Ground-state bootstrap of coupled anharmonic modes

On the whole of ℝ², with ħ = 1, H = ½(p_x² + p_y²) + V and
  V = 2x² + 0.1x⁴ + y⁴ − 0.5xy² − 0.5y³.
Bound the ground energy E₀ on both sides.

Bounds, including derived ones, are rounded outwards (lower ones down, upper ones up). Widths, growth factors and percentages come from the printed numbers, and keep two significant digits.

The partial derivatives of V are
  V_x = 0.4x³ − 0.5y² + 4x
  V_y = 4y³ − xy − 1.5y²
Stationarity, ⟨[H, O]⟩ = 0, gives
  O = xp_x: ⟨p_x²⟩ = 0.4⟨x⁴⟩ − 0.5⟨xy²⟩ + 4⟨x²⟩
  O = yp_y: ⟨p_y²⟩ = 4⟨y⁴⟩ − ⟨xy²⟩ − 1.5⟨y³⟩
  O = p_x: 0.4⟨x³⟩ − 0.5⟨y²⟩ + 4⟨x⟩ = 0
  O = p_y: 4⟨y³⟩ − ⟨xy⟩ − 1.5⟨y²⟩ = 0
So E₀ = ⟨ε⟩, with ε = 0.3x⁴ + 3y⁴ − 1.25xy² − 1.25y³ + 4x².

Every state has ⟨O†O⟩ ≥ 0, and the ground state also has ⟨O†[H, O]⟩ ≥ 0, as O cannot lower its energy. For O = ∂_x + W, with a polynomial W, these are ⟨P⟩ ≥ 0 and ⟨N⟩ ≥ 0, where
  P = xV_x + W² − W_x, N = ½V_xx − 2WV_x + 0.5|∇W|², and likewise in the other variables.

From below:
  O = ∂_x + 2x − 0.2y²: P₁ = 0.4x⁴ + 0.04y⁴ − 1.3xy² + 8x² − 2
  O = ∂_y − 0.2 + 1.2y: P₂ = 4y⁴ − xy² − 1.5y³ + 1.44y² − 0.48y − 1.16
  ε − 0.5P₁ − 0.5P₂ = 0.1x⁴ + 0.98y⁴ − 0.1xy² − 0.5y³ − 0.72y² + 0.24y + 1.58
This equals 1.39 + vᵀGv, where the positive pivots of G's Gaussian elimination show that it is a sum of squares:
  v = (y², xy, x², y, 1), G = [0.98, 0, −0.06, −0.25, −0.41; 0, 0.12, 0, −0.05, 0; −0.06, 0, 0.1, 0, 0; −0.25, −0.05, 0, 0.1, 0.12; −0.41, 0, 0, 0.12, 0.19], pivots ≈ 0.98, 0.12, 0.096, 0.013, 0.0019
Hence E₀ ≥ 1.39.

From above:
  O = ∂_x + 2.1x: N₃ = −1.68x⁴ + 2.1xy² − 16.2x² + 4.205
  O = ∂_y + 2.7y: N₄ = −21.6y⁴ + 5.4xy² + 8.1y³ + 6y² − 0.5x − 1.5y + 3.645
  −ε − 0.25N₃ − 0.18N₄ + 0.01V_x − 0.06V_y = 0.12x⁴ + 0.888y⁴ + 0.004x³ − 0.247xy² − 0.448y³ + 0.05x² + 0.06xy − 0.995y² + 0.13x + 0.27y − 1.70735
This equals −2.04 + vᵀGv:
  v = (y², x², y, x, 1), G = [0.888, 0, −0.224, −0.1235, −0.53; 0, 0.12, 0, 0.002, −0.009; −0.224, 0, 0.065, 0.03, 0.135; −0.1235, 0.002, 0.03, 0.068, 0.065; −0.53, −0.009, 0.135, 0.065, 0.33265], pivots ≈ 0.89, 0.12, 0.0085, 0.051, 0.014
Hence E₀ ≤ 2.04.

Give weight 1 to x and y and weight 2 to each momentum. Both conditions, for all O up to a total weight, and stationarity, for products of two such O, form a semidefinite program in the moments. Its least and greatest ⟨H⟩ bound E₀, and its duals are checked exactly. The width between the bounds is relative to the zero-point energy, E₀ − min V ≈ 1.66.

constraints | free moments | lower | upper | width | seconds
⟨V⟩ with position moments only | 14 | −0.0073 | none | — | 0.01
weight 2, without ⟨O†[H, O]⟩ ≥ 0 | 11 | 1.43 | none | — | 0.02
weight 2 (8 operators) | 17 | 1.43 | 2.00 | 0.34 | 0.03
weight 3 (16 operators) | 35 | 1.6510 | 1.680 | 0.017 | 0.1
weight 4 (30 operators) | 52 | 1.6533260 | 1.65349 | 9.9×10⁻⁵ | 0.5
weight 5 (50 operators) | 85 | 1.65333449 | 1.65333469 | 1.2×10⁻⁷ | 2

Trial states give E₀ ≤ 1.6552 (Hartree product) and E₀ ≤ 1.65333452 (44 oscillator states a variable). The bootstrap's upper bound passes the first at weight 4.

With constraints left out at weight 4, each bound's distance from the opposite end of the best interval, [1.65333449, 1.65333452], grows by the factor in brackets:

restriction | lower | upper
no product of two momenta | 1.653239 (×11) | 1.65382 (×3.1)
no O above weight 2 mixes variables | 1.653314 (×2.4) | 1.65421 (×5.6)
⟨O†[H, O]⟩ ≥ 0 only to weight 3, stationarity kept | 1.6510 (×270) | 1.680 (×170)
no O of weight 4 acts on x | 1.653316 (×2.2) | 1.65398 (×4.2)
no O of weight 4 acts on y | 1.6511 (×260) | 1.676 (×150)

The same constraints bound other means. The further columns are uncertified.

mean of | certified at weight 4 | a loose optimum at weight 2, without ⟨O†[H, O]⟩ ≥ 0 | Hartree product state
x | [0.03660, 0.03663] | 0.051 | 0.036
y | [0.13319, 0.13362] | 0.13 | 0.13
x² | [0.24337, 0.24338] | 0.25 | 0.24
y² | [0.31385, 0.31408] | 0.44 | 0.31
xy | [0.009914, 0.009923] | 0.015 | 0.0048
x⁴ | [0.17578, 0.17580] | 0.065 | 0.17
p_x² | [1.03446, 1.03447] | 1.01 | 1.04

The variance of x is at least 0.242, so the dipole sum rule makes its polarizability at least 4 × 0.242² ≥ 0.234. A Gaussian with variances 0.24 and 0.28, centred at (0.03, 0.13), gives E₀ ≤ 1.6702, above the best upper bound by 1.0% of the zero-point energy. The harmonic approximation min V + ½Σω, with min V ≈ −0.0073 and ω ≈ 0.76, 2.01, gives 1.3777, which is provably too low.